Boundary terms in a cluster bound for the t–J model on the triangular necklace at n = 2/3

Spin-½ electrons move on an infinite one-dimensional lattice with sites A, B and C in each cell, and the operators c are projected so that no site is doubly occupied. Each cell's bonds, with the far end's cell offset in brackets, are of three types:
  α (in triangles): A–B, A–C
  β (in triangles): B–C
  γ (backbone): A–A(1)
Coordination numbers are 4 for A, and 2 for B and C.

  H = Σ_bonds [−t T_ij + J(S_i·S_j − (1/4) n_i n_j)],

with T_ij = Σ_σ (c†_iσ c_jσ + h.c.), n_i = n_i↑ + n_i↓ and S_i the spin at i. Here t = −1 and J = 0.3. There are n = 2/3 electrons per site, or 2 per cell, and e is the ground-state energy per site.

Take the cluster A0 B0 C0 A1 B1, with sites numbered 1 to 5 in that order. Sites are named by position, so B1 is site B of cell 1. Which equalities between the means of equivalent operators raise its lower bound on e most, starting from equal weights?

Bounds are rounded outwards (lower ones down, upper ones up). Gaps and percentages come from the printed numbers.

Averaging a ground state over the lattice's symmetries keeps its energy and gives equivalent terms equal means. The equivalent sites are B ~ C. So if a cluster operator h has the same total coefficient, for each type of term, as one cell of H − μ Σ n_i, then 3e − 2μ = ⟨h⟩, which is at least the lowest level λ of h over all sectors of particle number and Sᶻ. Each bound has its own best μ, and a cluster's means refer to a mixture of the lowest states of h with the right density. The cluster has the bonds α 12 13 45, β 23, γ 14. Equal weights give
  h = (2/3)(T_12 + T_13 + T_45) + (T_14 + T_23) + 0.2(S_1·S_2 + S_1·S_3 + S_4·S_5) − 0.05(n_1 n_2 + n_1 n_3 + n_4 n_5) + 0.3(S_1·S_4 + S_2·S_3) − 0.075(n_1 n_4 + n_2 n_3) − μ[0.5(n_1 + n_4) + (2/3)(n_2 + n_3 + n_5)],
and e ≥ −0.8224 at μ ≈ 0.99. The largest sector has 30 states. Some of the means that should agree are (uncertified)
  T_12 −0.494, T_13 −0.494, T_45 −0.564;
  S_1·S_2 0.039, S_1·S_3 0.039, S_4·S_5 −0.221;
  n_1 n_2 0.352, n_1 n_3 0.352, n_4 n_5 0.384;
  n_1 0.638, n_4 0.591;
  n_2 0.648, n_3 0.648, n_5 0.783.

Upper bounds come from trial states. Uncorrelated sites, filled at random, have energy −2/45. A Fermi sea with one fixed spin direction on each site (a net spin of 0.33 per site) gives e ≤ −0.7141. Matrix-product states of bond dimension 16, 40 and 100 give e ≤ −0.7426, −0.7433 and −0.7435. A gap is the distance from a lower bound to −0.7435, relative to the energy −2/45 + 0.7435 ≈ 0.6991 gained over the uncorrelated sites.

If operators F and G are equivalent in the lattice, a multiple of F − G may be added to h, and the best one forces ⟨F⟩ = ⟨G⟩. We write S_ij = ½ c†_i σ c_j + h.c. (σ being the Pauli matrices). For the five types of operator whose means disagree most, among simple ones on up to three orbitals, imposing just the most violated relation gives
  S_5·S_14 − S_2·S_14, with mean 0.287: e ≥ −0.8111;
  S_1·S_2 − S_4·S_5, with mean 0.260: e ≥ −0.8097;
  n_4 T_15 − n_1 T_24, with mean 0.173: e ≥ −0.8191;
  n_5 S_1·S_2 − n_2 S_4·S_5, with mean 0.170: e ≥ −0.8122;
  n_5 S_1·S_3 − n_3 S_4·S_5, with mean 0.170: e ≥ −0.8122.
Each step below makes such trials and keeps the best, reoptimizing all coefficients. An arrow is a translation, and ~ another symmetry.
step | F | G | their sites | ⟨F⟩, ⟨G⟩ before | both after | lower bound | its rise as a share of the starting gap
1 | S_1·S_2 | S_4·S_5 | A0 B0 → A1 B1 | 0.039, −0.221 | −0.009 | −0.8097 | 16%
2 | n_4 T_13 | n_1 T_45 | A1 A0 C0 ~ A0 A1 B1 | −0.286, −0.478 | −0.392 | −0.8006 | 12%
3 | S_4·S_25 | S_1·S_25 | A1 B0 B1 ~ A0 B0 B1 | 0.107, 0.053 | 0.080 | −0.7986 | 2.5%
4 | n_2 n_4 | n_3 n_4 | B0 A1 ~ C0 A1 | 0.432, 0.402 | 0.419 | −0.7980 | 0.8%
5 | n_5 T_24 | n_2 T_15 | B1 B0 A1 ~ B0 A0 B1 | 0.197, 0.168 | 0.180 | −0.7976 | 0.5%
6 | S_3·S_15 | S_5·S_34 | C0 A0 B1 ~ B1 C0 A1 | −0.040, −0.057 | −0.049 | −0.7973 | 0.4%
7 | S_2·S_4 | S_1·S_5 | B0 A1 ~ A0 B1 | −0.153, −0.178 | −0.165 | −0.7970 | 0.4%
8 | n_4 T_25 | n_1 T_25 | A1 B0 B1 ~ A0 B0 B1 | −0.062, −0.072 | −0.068 | −0.7969 | 0.1%
9 | n_2 T_14 | n_5 T_14 | B0 A0 A1 ~ B1 A0 A1 | −0.387, −0.397 | −0.390 | −0.7968 | 0.1%
10 | n_5 T_13 | n_3 T_45 | B1 A0 C0 ~ C0 A1 B1 | −0.366, −0.374 | −0.370 | −0.7968 | 0%
11 | S_5·S_13 | S_3·S_45 | B1 A0 C0 ~ C0 A1 B1 | 0.178, 0.169 | 0.173 | −0.7967 | 0.1%

Steps 2, 3, 4, 5, 6, 7, 8, 9, 10 and 11 bring in operators that h did not contain. Rounded to three decimals, the final certificate, at μ = 0.645, adds to h
  0.287(S_1·S_2 − S_4·S_5) + 0.213(n_4 T_13 − n_1 T_45) + 0.185(S_4·S_25 − S_1·S_25) + 0.135(n_2 n_4 − n_3 n_4) + 0.066(n_5 T_24 − n_2 T_15) + 0.104(S_3·S_15 − S_5·S_34) + 0.045(S_2·S_4 − S_1·S_5) + 0.097(n_4 T_25 − n_1 T_25) + 0.066(n_2 T_14 − n_5 T_14) + 0.05(n_5 T_13 − n_3 T_45) + 0.024(S_5·S_13 − S_3·S_45).
With 0, 1, 2, … electrons the lowest levels are about 0.00, −1.69, −3.16, −3.680, −3.680, −2.73. The proved minimum gives e ≥ [−3.6805 + 0.645 × 2]/3 ≥ −0.7969. A separate certificate, not shown, has less rounded coefficients, and its own minimum over all particle numbers gives −0.7967.

Optimizing the weights of H's terms imposes 9 relations and gives −0.7967. Whole families add next to nothing to that. The trials were of T_ij, n_i n_j, S_i·S_j, n_k T_ij, S_k·S_ij, n_k n_i n_j and n_k S_i·S_j, alone and in combination.

The gap 0.0532 of the best bound splits among the terms of H by the difference of their uncertified means:
term | coefficient per site | mean in the bound | in the best trial state | part of the gap
T_ij on α bonds | 2/3 | −0.5590 | −0.6003 | −0.028
S_i·S_j on α bonds | 0.2 | 0.0271 | 0.0574 | 0.006
T_ij on β bonds | 1/3 | −0.6291 | −0.6553 | −0.009
T_ij on γ bonds | 1/3 | −0.5208 | −0.2820 | 0.080
S_i·S_j on γ bonds | 0.1 | −0.2008 | −0.1453 | 0.006
n_i n_j on γ bonds | −0.025 | 0.3342 | 0.4133 | −0.002
Three smaller terms, not listed, make up 0.0002.

Result: −0.7967 ≤ e ≤ −0.7435, a gap of 7.6%. The lower bound comes from the separate certificate for step 11. The best mean-field energy found, −0.7141, is too high by 0.0294 to 0.0826.